Density-matrix bounds for NF₂ as F1–N–F2 bends, (5e, 5o)

The model geometry is C2v, with these bond lengths in Å: each N–F 1.33. Angle: F1–N–F2 104°. From there the angle F1–N–F2 is set to θ = 75°, 90°, 105°, 120°, 135°, 150°, 165° and 180°. At each point H is the Coulomb Hamiltonian of 5 electrons in the 5 natural orbitals of a ²B₁ CASSCF/cc-pVDZ solution, with 10 inner orbitals (5 a₁, 1 a₂, 1 b₁, 3 b₂) kept full. This finite model is defined by its integrals in double precision, and its lower bounds say nothing about the continuum.

Orbitals at 105° (C2v labels; main atomic weights):
1 (b₂): σ(N–F); F 2p 69%, N 2p 30%
2 (a₁): σ(N–F); F 2p 58%, N 2p 38%
3 (b₁): N 2pπ
4 (a₁): σ*(N–F); N 2p 40%, F 2p 35%
5 (b₂): σ*(N–F); N 2p 59%, F 2p 28%

E(θ) is H's lowest doublet eigenvalue, in millihartree (mEh) from −253.167 hartree. The correlation energy will mean its depth below Φ, the high-spin determinant of these orbitals with most weight in that state. How do the lower bounds hold up along this path, and what do they prove about its shape?

Energy bounds are rounded outwards (lower ones down, upper ones up). The gaps and percentages that follow come from the printed numbers, and are rounded up where marked ≤.

⟨H⟩ is linear in the one- and two-electron density matrices (the moments), so its minimum under conditions that every state obeys is a lower bound, here certified in interval arithmetic. The minimizing moments are called the optimum. With annihilators a, occupations n = a†a and their total N, ⟨B†B⟩ ≥ 0 for any linear combination B of monomials aa (D), a†a† (Q) or a†a (G). For aaa (T1) or a†aa (T2), the three-electron terms cancel in ⟨B†B + BB†⟩ ≥ 0. With S_z = S = 1/2, the sum rules are ⟨X(N↑ − 3)⟩ = ⟨X(N↓ − 2)⟩ = ⟨XS₊⟩ = 0 for X = 1 or a†a.

Full CI gives the trial state Ψ (²B₁), which is numerically exact, so the gaps below are the lower bounds' own slack.
θ | natural occupations | weight of Φ | correlation energy | E ≤
75° | 1.96 1.95 1.00 0.04 0.04 | 0.96 | 75.3 | 38.177
90° | 1.96 1.96 1.00 0.04 0.04 | 0.96 | 71.2 | −54.526
105° | 1.96 1.96 1.00 0.04 0.03 | 0.96 | 70.3 | −70.676
120° | 1.96 1.96 1.00 0.05 0.03 | 0.96 | 71.9 | −52.657
135° | 1.96 1.95 1.00 0.06 0.03 | 0.95 | 76.1 | −13.098
150° | 1.96 1.94 1.00 0.08 0.03 | 0.94 | 82.9 | 43.189
165° | 1.95 1.91 1.00 0.11 0.04 | 0.92 | 93.6 | 113.501
180° | 1.94 1.80 1.00 0.22 0.04 | 0.85 | 108 | 189.289

Lower bounds, with each gap as a share of the correlation energy:
θ | DQ | DQG | DQG+T1 | DQG+T1+T2
75° | −38.3 (102%) | 36.354 (2.4%) | 37.912 (0.35%) | 38.151 (0.035%)
90° | −119.0 (91%) | −56.001 (2.1%) | −54.723 (0.28%) | −54.544 (0.025%)
105° | −128.7 (83%) | −71.933 (1.8%) | −70.823 (0.21%) | −70.679 (0.0043%)
120° | −107.2 (76%) | −53.838 (1.6%) | −52.774 (0.16%) | −52.659 (≤ 0.0028%)
135° | −65.5 (69%) | −14.339 (1.6%) | −13.213 (0.15%) | −13.099 (≤ 0.0014%)
150° | −7.6 (61%) | 41.757 (1.7%) | 43.040 (0.18%) | 43.188 (≤ 0.0013%)
165° | 63.7 (53%) | 111.615 (2.0%) | 113.265 (0.25%) | 113.499 (≤ 0.0022%)
180° | 142.1 (44%) | 185.27 (3.7%) | 188.764 (0.49%) | 189.287 (≤ 0.0019%)
mean seconds | 0.09 | 0.2 | 0.3 | 1.0

Next is the DQG optimum, uncertified. An eigenvalue is the least value of a condition's mean square over B with coefficients of norm 1 (– if above −10⁻⁵).
θ | DQG gap | largest difference from Ψ's occupations | T1 eigenvalue | T2 eigenvalue | gap closed by T1
75° | 1.823 | 0.0037 | −0.0029 | −0.0045 | 85%
90° | 1.475 | 0.0032 | −0.0026 | −0.0041 | 87%
105° | 1.257 | 0.0026 | −0.0021 | −0.0035 | 88%
120° | 1.181 | 0.0027 | −0.0019 | −0.0030 | 90%
135° | 1.241 | 0.0030 | −0.0018 | −0.0029 | 91%
150° | 1.432 | 0.0035 | −0.0021 | −0.0034 | 90%
165° | 1.886 | 0.0054 | −0.0032 | −0.0044 | 87%
180° | 4.019 | 0.016 | −0.0057 | −0.0077 | 87%

At 105°, Ψ has the leading weights |22100⟩ 0.962, |11111⟩ 0.016, |20120⟩ 0.0079 (digits are occupations of that point's natural orbitals, in order). The DQG optimum violates T1, for example on orbitals 1 [σ(N–F)] and 4, 5 [σ*(N–F)]. Take B₁ = a₄↓a₄↑a₁↓ and B₂ = a₅↓a₅↑a₁↓ (braces are anticommutators).
rounded mean of | Ψ | DQG
{B₁†, B₁} = n₁↓n₄↑n₄↓ + (1−n₁↓)(1−n₄↑)(1−n₄↓) = 1 − n₁↓ − n₄↑ − n₄↓ + n₁↓n₄↑ + n₁↓n₄↓ + n₄↑n₄↓ | 0.0142 | 0.0170
{B₂†, B₂} = n₁↓n₅↑n₅↓ + (1−n₁↓)(1−n₅↑)(1−n₅↓) | 0.0058 | 0.0041
{B₁†, B₂} = [n₁↓ + (1−n₁↓)]a†₄↑a†₄↓a₅↓a₅↑ = a†₄↑a†₄↓a₅↓a₅↑ | 0.0084 | 0.0099
In the last column the cross term's size exceeds the Cauchy–Schwarz limit √(0.0170×0.0041) = 0.0083. For B = B₁ − 2B₂, ⟨B†B + BB†⟩ = 0.0170 + 4×0.0041 − 4×0.0099 = −0.0062, against 0.0038 in Ψ. Alone, this 2×2 block gives E ≥ −71.855, closing 6.2% of the gap.

That optimum also violates T2, for example on orbitals 1, 2 [σ(N–F)] and 4, 5 [σ*(N–F)]. Take B₁ = a†₂↑a₄↑a₁↓ and B₂ = a†₁↑a₅↑a₁↓.
rounded mean of | Ψ | DQG
{B₁†, B₁} = n₁↓(1−n₂↑)n₄↑ + (1−n₁↓)n₂↑(1−n₄↑) = n₂↑ − n₁↓n₂↑ + n₁↓n₄↑ − n₂↑n₄↑ | 0.0148 | 0.0175
{B₂†, B₂} = (1−n₁↑)n₁↓n₅↑ + n₁↑(1−n₁↓)(1−n₅↑) | 0.0099 | 0.0065
{B₁†, B₂} = −[n₁↓ + (1−n₁↓)]a†₁↑a†₄↑a₅↑a₂↑ = −a†₁↑a†₄↑a₅↑a₂↑ | 0.0114 | 0.0121
In the last column the cross term's size exceeds the Cauchy–Schwarz limit √(0.0175×0.0065) = 0.0107. For B = B₁ − 2B₂, ⟨B†B + BB†⟩ = 0.0175 + 4×0.0065 − 4×0.0121 = −0.0049, against 0.0088 in Ψ. Alone, this 2×2 block gives E ≥ −71.887, closing 3.7% of the gap.

At 180°, where the DQG gap is largest in mEh, Ψ has the leading weights |22100⟩ 0.851, |20120⟩ 0.067, |21110⟩ 0.039. The DQG optimum violates T1, for example on orbitals 2 [nonbonding] and 3 [N 2pπ]. For B = a₃↓a₃↑a₂↑, {B†, B} = n₂↑n₃↑n₃↓ + (1−n₂↑)(1−n₃↑)(1−n₃↓) = 1 − n₂↑ − n₃↑ − n₃↓ + n₂↑n₃↑ + n₂↑n₃↓ + n₃↑n₃↓ has the rounded mean 0.000 in Ψ, but −0.004 in that optimum. Alone, this inequality gives E ≥ 185.52, closing 6.2% of the gap.

That optimum also violates T2, for example on orbitals 1 [σ(N–F)] and 4, 5 [σ*(N–F)]. Take B₁ = a†₁↑a₅↑a₄↑ and B₂ = a†₄↓a₅↑a₁↓.
rounded mean of | Ψ | DQG
{B₁†, B₁} = (1−n₁↑)n₄↑n₅↑ + n₁↑(1−n₄↑)(1−n₅↑) = n₁↑ − n₁↑n₄↑ − n₁↑n₅↑ + n₄↑n₅↑ | 0.860 | 0.850
{B₂†, B₂} = n₁↓(1−n₄↓)n₅↑ + (1−n₁↓)n₄↓(1−n₅↑) | 0.011 | 0.006
{B₁†, B₂} = [n₅↑ + (1−n₅↑)]a†₄↑a†₄↓a₁↓a₁↑ = a†₄↑a†₄↓a₁↓a₁↑ | −0.093 | −0.093
In the last column the cross term's size exceeds the Cauchy–Schwarz limit √(0.850×0.006) = 0.071. For B = B₁ + 7B₂, ⟨B†B + BB†⟩ = 0.850 + 49×0.006 − 14×0.093 = −0.158, against 0.097 in Ψ. Alone, this 2×2 block gives E ≥ 185.50, closing 5.7% of the gap.

One point's lower bound and another's upper bound enclose E(180°) − E(105°), which the trial energies put at 259.965.
conditions | at least | at most | width over that
DQG | 185.27 − (−70.676) = 255.946 | 189.289 − (−71.933) = 261.222 | 2.0%
DQG+T1 | 188.764 − (−70.676) = 259.44 | 189.289 − (−70.823) = 260.112 | 0.26%
DQG+T1+T2 | 189.287 − (−70.676) = 259.963 | 189.289 − (−70.679) = 259.968 | 0.0019%
DQG proves that 105° is the lowest of these points in this orbital space, whereas DQ cannot rule out 90° or 120°.